Boundary terms in a cluster bound for the ionic Hubbard model on a chain with triangles and four sites per cell at n = 3/4

Spin-½ electrons move on an infinite one-dimensional lattice with sites A, B, C and D in each cell. Each cell's bonds, with the far end's cell offset in brackets, are of five types:
  α: A–B, B–D(1)
  β: A–D
  γ: B–C
  δ: B–D, B–A(1)
  ζ: A–D(1)
Coordination numbers are 4 for A and D, 5 for B, and 1 for C.

  H = −Σ_bonds t T_ij + Σ_sites [U d_i + ε n_i],

with T_ij = Σ_σ (c†_iσ c_jσ + h.c.), n_i = n_i↑ + n_i↓ and d_i = n_i↑ n_i↓. Here t = 1 and U = 6; ε = −1 on A and D; ε = 1 on B and C. There are n = 3/4 electrons per site, or 3 per cell, and e is the ground-state energy per site.

Take the cluster A0 B0 C0 D0 D1, with sites numbered 1 to 5 in that order. Sites are named by position, so B1 is site B of cell 1. Which equalities between the means of equivalent operators raise its lower bound on e most, starting from equal weights?

Bounds are rounded outwards (lower ones down, upper ones up). Gaps and percentages come from the printed numbers.

Averaging a ground state over the lattice's symmetries keeps its energy and gives equivalent terms equal means. The equivalent sites are A ~ D. So if a cluster operator h has the same total coefficient, for each type of term, as one cell of H − μ Σ n_i, then 4e − 3μ = ⟨h⟩, which is at least the lowest level λ of h over all sectors of particle number and Sᶻ. Each bound has its own best μ, and a cluster's means refer to a mixture of the lowest states of h with the right density. The cluster has the bonds α 12 25, β 14, γ 23, δ 24, ζ 15. Equal weights give
  h = −(T_12 + T_14 + T_15 + T_23 + T_25) − 2 T_24 + 4(d_1 + d_4 + d_5) + 6(d_2 + d_3) − (2/3)(n_1 + n_4 + n_5) + (n_2 + n_3) − μ[(2/3)(n_1 + n_4 + n_5) + (n_2 + n_3)],
and e ≥ −1.3824 at μ ≈ 0.70. The largest sector has 100 states. Some of the means that should agree are (uncertified)
  d_1 0.070, d_4 0.098, d_5 0.055;
  n_1 0.830, n_4 0.897, n_5 0.951;
  T_12 0.750, T_25 0.386.

Upper bounds come from trial states. Uncorrelated sites, filled at random so as to minimize just the on-site terms, have energy −0.25. A Hartree–Fock state (local spins up to 0.38, a net spin of 0.11 per site) gives e ≤ −0.9503. Matrix-product states of bond dimension 16, 40 and 100 give e ≤ −1.0398, −1.0499 and −1.0521. A gap is the distance from a lower bound to −1.0521, relative to the energy −0.25 + 1.0521 = 0.8021 gained over the uncorrelated sites.

If operators F and G are equivalent in the lattice, a multiple of F − G may be added to h, and the best one forces ⟨F⟩ = ⟨G⟩. We write S_i for the spin at i, X_ij = Σ_σ (c†_iσ c_jσ + h.c.) n_i,−σ and S_ij = ½ c†_i σ c_j + h.c. (σ being the Pauli matrices). For the five types of operator whose means disagree most, among simple ones on up to three orbitals, imposing just the most violated relation gives
  n_5 T_12 − n_1 T_25, with mean 0.447: e ≥ −1.3636;
  T_12 − T_25, with mean 0.364: e ≥ −1.3632;
  S_1·S_3 − S_3·S_5, with mean 0.341: e ≥ −1.3598;
  n_3 T_12 − n_3 T_25, with mean 0.296: e ≥ −1.3506;
  S_1·S_23 − S_5·S_23, with mean 0.292: e ≥ −1.3587.
Each step below makes such trials and keeps the best, reoptimizing all coefficients. An arrow is a translation, and ~ another symmetry.
step | F | G | their sites | ⟨F⟩, ⟨G⟩ before | both after | lower bound | its rise as a share of the starting gap
1 | n_3 T_12 | n_3 T_25 | C0 A0 B0 ~ C0 B0 D1 | 0.601, 0.305 | 0.379 | −1.3506 | 10%
2 | S_5·S_12 | S_1·S_25 | D1 A0 B0 ~ A0 B0 D1 | −0.081, −0.239 | −0.174 | −1.3394 | 3.4%
3 | n_5 | n_1 | D1 ~ A0 | 0.971, 0.817 | 0.911 | −1.3318 | 2.3%
4 | d_4 | d_5 | D0 → D1 | 0.102, 0.058 | 0.072 | −1.3259 | 1.8%
5 | X_21 | X_25 | B0 A0 ~ B0 D1 | 0.142, 0.107 | 0.129 | −1.3239 | 0.6%
6 | X_15 | X_51 | A0 D1 ~ D1 A0 | 0.614, 0.558 | 0.585 | −1.3220 | 0.6%
7 | S_1·S_23 | S_5·S_23 | A0 B0 C0 ~ D1 B0 C0 | 0.036, −0.013 | 0.012 | −1.3210 | 0.3%
8 | S_3·S_25 | S_3·S_12 | C0 B0 D1 ~ C0 A0 B0 | 0.096, 0.085 | 0.089 | −1.3207 | 0.1%
9 | n_2 n_5 | n_1 n_2 | B0 D1 ~ A0 B0 | 0.554, 0.543 | 0.548 | −1.3203 | 0.1%

At step 2 the largest mismatch, 0.177 between n_5 T_12 and n_1 T_25, would have gained 0.0034, against 0.0112 for the one kept. Steps 1, 2, 5, 6, 7, 8 and 9 bring in operators that h did not contain. Rounded to three decimals, the final certificate, at μ = 0.666, adds to h
  0.22(n_3 T_12 − n_3 T_25) + 0.703(S_5·S_12 − S_1·S_25) + 0.729(n_5 − n_1) + 0.968(d_4 − d_5) + 0.677(X_21 − X_25) + 0.288(X_15 − X_51) + 0.267(S_1·S_23 − S_5·S_23) + 0.331(S_3·S_25 − S_3·S_12) + 0.281(n_2 n_5 − n_1 n_2).
With 0, 1, 2, … electrons the lowest levels are about 0.00, −4.02, −7.06, −7.279, −7.279, −6.80, −4.65, −1.62, 3.44, 10.08, 18.67. The proved minimum gives e ≥ [−7.2794 + 0.666 × 3]/4 ≥ −1.3204. A separate certificate, not shown, has less rounded coefficients, and its own minimum over all particle numbers gives −1.3203.

Optimizing the weights of H's terms imposes 5 relations and gives −1.3499. Whole families, with P_ij = c†_i↑ c†_i↓ c_j↓ c_j↑ + h.c., Y_ij = Σ_σ (c†_iσ c_jσ + h.c.)(n_i,−σ − n_j,−σ)² and R_kij = c†_k↑ c†_k↓ (c_i↓ c_j↑ + c_j↓ c_i↑) + h.c., add to that:
family | more relations | lower bound | share of that gap closed
+ S_k·S_ij | 5 | −1.3240 | 8.7%
+ n_k S_i·S_j | 5 | −1.3266 | 7.8%
+ S_i·S_j | 2 | −1.3336 | 5.5%
+ n_k T_ij | 5 | −1.3357 | 4.8%
+ R_kij | 5 | −1.3384 | 3.9%
+ X_ij | 6 | −1.3386 | 3.8%
+ d_k S_i·S_j | 5 | −1.3412 | 2.9%
+ T_ij | 1 | −1.3415 | 2.8%
+ d_k T_ij | 5 | −1.3460 | 1.3%
+ Y_ij | 2 | −1.3479 | 0.7%
+ n_i d_j | 6 | −1.3482 | 0.6%
+ n_i n_j | 2 | −1.3490 | 0.3%
+ d_i d_j | 2 | −1.3493 | 0.2%
+ P_ij | 2 | −1.3493 | 0.2%
+ n_k n_i n_j | 1 | −1.3494 | 0.2%
+ the families on up to two orbitals together | 23 | −1.3193 | 10%
+ the families on up to three orbitals together | 54 | −1.3174 | 11%
The first eight families' largest mismatches at the optimized weights are S_1·S_23 0.133 against S_5·S_23 −0.161; n_5 S_1·S_3 0.066 against n_1 S_3·S_5 −0.117; S_1·S_3 0.056 against S_3·S_5 −0.158; n_1 T_35 −0.048 against n_5 T_13 −0.338; R_512 0.191 against R_125 0.140; X_53 0.011 against X_13 −0.046; d_5 S_1·S_3 −0.001 against d_1 S_3·S_5 −0.006; T_35 −0.134 against T_13 −0.383.
The last row took 2 s from a warm start, and the nine chosen relations reach 96% of its gain over their starting point.

The gap 0.2653 of the best bound splits among the terms of H by the difference of their uncertified means:
term | coefficient per site | mean in the bound | in the best trial state | part of the gap
d_i on A and D | 3 | 0.07775 | 0.05770 | −0.0602
n_i on A and D | −0.5 | 0.90959 | 0.85619 | 0.0267
d_i on B | 1.5 | 0.04935 | 0.02586 | −0.0352
n_i on B | 0.25 | 0.64202 | 0.51454 | −0.0319
d_i on C | 1.5 | 0.00219 | 0.00280 | 0.0009
n_i on C | 0.25 | 0.53880 | 0.77308 | 0.0586
T_ij on α bonds | −0.5 | 0.50250 | 0.64803 | −0.0728
T_ij on β bonds | −0.25 | 0.15501 | 1.02297 | −0.2170
T_ij on γ bonds | −0.25 | 0.81515 | 0.77999 | 0.0088
T_ij on δ bonds | −0.5 | 1.25674 | 0.52681 | 0.3650
T_ij on ζ bonds | −0.25 | 1.38462 | 0.49534 | 0.2223
These approximate parts add up to 0.2652.

Result: −1.3174 ≤ e ≤ −1.0521, a gap of 33%. The lower bound comes from adding the families on up to three orbitals together, by a separate certificate that is not shown. The best mean-field energy found, −0.9503, is too high by 0.1018 to 0.3671.